Bounds on the magnetization of the Hubbard model on a chain with four-rings, hexagons and five sites per cell at n = 1

Spin-½ electrons move on an infinite one-dimensional lattice with sites A, B, C, D and E in each cell. Each cell's bonds, with the far end's cell offset in brackets, are of four types:
  α: A–D, B–D
  β: A–E, B–E
  γ: C–E
  δ: D–E(1), E–D(1)
Coordination numbers are 2 for A and B, 1 for C, 4 for D, and 5 for E.

  H = −Σ_bonds t T_ij + Σ_sites (U/2) q_i²,

with T_ij = Σ_σ (c†_iσ c_jσ + h.c.) and q_i = n_i − 1. Here t = 1 and U = 8. There is n = 1 electron per site. Let m be twice the total Sᶻ per site, and e(m) the lowest energy per site at that m. How large can m be in a ground state, with and without a field term −b m?

Bounds are rounded outwards (lower ones down, upper ones up), and the lines' intercepts down; a tiny safety margin can shift even round values. Percentages come from the printed numbers, and the percentage of saturation is rounded up.

Lower bounds come from Anderson's argument. In a symmetry-averaged state equivalent terms have equal means, so one cell of H − 2bSᶻ has the same mean as any cluster operator h with the same total coefficient for each type of term. That mean is at least the lowest level of h over all particle numbers, or the sum of these if several clusters share h. The equivalent sites are A ~ B. The coefficients are optimized on the sites A0 C0 D0 E0 (I) and A0 D0 E0 E1 (II), and then on D0 E0 A1 B1 C1 D1 E1 D2, there with T_ij and S_i·S_j allowed on further pairs (S_i the spin at i), in 14 s a point. Sites are named by position, so B1 is site B of cell 1. Upper bounds are from matrix-product states of bond dimension up to 56. The gap between the two is given relative to the energy 0.388 that the lowest trial state gains over uncorrelated sites, filled at random so as to minimize just the on-site terms. These have energy 0.

At m = 1/5, with sites numbered from 1 as listed, the coefficients on four sites, at b = 0.13, round to
  h on I = −0.56 T_13 − 1.31 T_14 − T_24 + 4.21 q_1² + 4 q_2² − 0.03 q_3² + 1.4 q_4² − 0.08 Sᶻ_1 − 0.26 Sᶻ_2 − 0.1 Sᶻ_3 − 0.19 Sᶻ_4.
  h on II = −1.44 T_12 − 0.69 T_13 − 2 T_24 + 3.79 q_1² + 4.03 q_2² − 0.21 q_3² + 2.81 q_4² − 0.44 Sᶻ_1 − 0.16 Sᶻ_2 − 0.25 Sᶻ_3 + 0.18 Sᶻ_4.
With 0, 1, 2, … electrons the lowest levels are about 9.58, 4.56, 0.33, −1.518, −1.522, −1.518, 0.33, 4.56, 9.58 on I; 10.42, 4.20, −0.25, −2.699, −2.698, −2.699, −0.25, 4.20, 10.42 on II. The proved minima give e ≥ [−1.5220 − 2.6991 + 0.13]/5 ≥ −0.819. A separate certificate, not shown, has less rounded coefficients, and its own minima over all particle numbers give −0.818.

At m = 13/15, the coefficients on four sites, at b = 1.42, round to
  h on I = −0.04 T_13 − 0.08 T_14 − T_24 + 0.21 q_1² + 4 q_2² + 0.08 q_4² − 0.18 Sᶻ_1 − 2.84 Sᶻ_2 − 0.02 Sᶻ_3 − 0.44 Sᶻ_4.
  h on II = −1.96 T_12 − 1.92 T_13 − 2 T_24 + 7.79 q_1² + 4 q_2² − 0.11 q_3² + 4.03 q_4² − 5.5 Sᶻ_1 − 2.82 Sᶻ_2 − 0.99 Sᶻ_3 − 1.41 Sᶻ_4.
The levels are about 4.29, −1.32, −1.65, −1.737, −1.743, −1.737, −1.65, −1.32, 4.29 on I; 15.71, 4.15, −2.50, −5.355, −5.360, −5.355, −2.50, 4.15, 15.71 on II. The proved minima give e ≥ [−1.7429 − 5.3601 + 1.42 × 13/3]/5 ≥ −0.190.

The table's other lower bounds, including all those on 8 sites, come from separate certificates that are not shown. Unless stated otherwise, what follows uses the better lower bound in each row. Full polarization is m = 1. Each certificate holds at every m, as a line of slope b below e(m).
m | lower bound, 4 sites | lower bound, 8 sites | upper bound | gap | the better bound's line
0 | −0.831 | −0.450 | −0.388 | 16% | −0.45
1/5 | −0.818 | −0.448 | −0.380 | 18% | −0.455 + 0.033m
2/5 | −0.751 | −0.433 | −0.355 | 20% | −0.489 + 0.14m
3/5 | −0.549 | −0.373 | −0.297 | 20% | −0.629 + 0.426m
4/5 | −0.285 | −0.216 | −0.167 | 13% | −1.004 + 0.984m
13/15 | −0.190 | −0.146 | −0.115 | 8.0% | −1.089 + 1.088m
The fully polarized state is a single product state, with e(1) = 0 exactly.

Without a field, no line may lie above a trial energy at the ground state's m. Here the state with m = 0 reaches −0.388, so m ≤ (−0.388 + 0.629)/0.426 ≤ 0.57. That is 57% of saturation at most. The lattice is bipartite with equal sublattices and half filled, so by Lieb's theorem finite periodic samples of even length have singlet ground states. By convexity and spin reversal e(0) is the minimum, so full polarization costs at least 0.000 + 0.388 = 0.388 and at most 0.000 + 0.450 = 0.45 per site. To beat the state with m = 13/15, saturation needs b ≥ (0.000 + 0.115)/(2/15) ≥ 0.862.

In a field, m minimizes e − bm. A line a + sm and a trial value Φ of e − bm then require a + (s − b)m ≤ Φ.
  At b = 0.2 the state with m = 2/5 reaches −0.435, so m ≤ (−0.435 + 1.004)/(0.984 − 0.2) ≤ 0.73.
  At b = 0.4 the state with m = 3/5 reaches −0.537, so m ≥ (−0.537 + 0.455)/(0.033 − 0.4) ≥ 0.22 and m ≤ (−0.537 + 1.004)/(0.984 − 0.4) ≤ 0.80.
  At b = 0.7 the state with m = 4/5 reaches −0.727, so m ≥ (−0.727 + 0.489)/(0.14 − 0.7) ≥ 0.42 and m ≤ (−0.727 + 1.089)/(1.088 − 0.7) ≤ 0.94.
  At b = 0.9 the state with m = 1 reaches −0.900, so m ≥ (−0.900 + 0.629)/(0.426 − 0.9) ≥ 0.57.

Convexity also brackets the field that holds a given m between chords (lower limits under 0.01 are left out):
  m = 1/5: b ≤ (−0.297 + 0.448)/0.4 ≤ 0.38
  m = 2/5: b ≤ (−0.167 + 0.433)/0.4 ≤ 0.67
  m = 3/5: b ≥ (−0.373 + 0.388)/0.6 ≥ 0.02 and b ≤ (0.000 + 0.373)/0.4 ≤ 0.94
  m = 4/5: b ≥ (−0.216 + 0.297)/0.2 ≥ 0.40 and b ≤ (0.000 + 0.216)/0.2 ≤ 1.08
  m = 13/15: b ≥ (−0.146 + 0.297)/(4/15) ≥ 0.56 and b ≤ (0.000 + 0.146)/(2/15) ≤ 1.10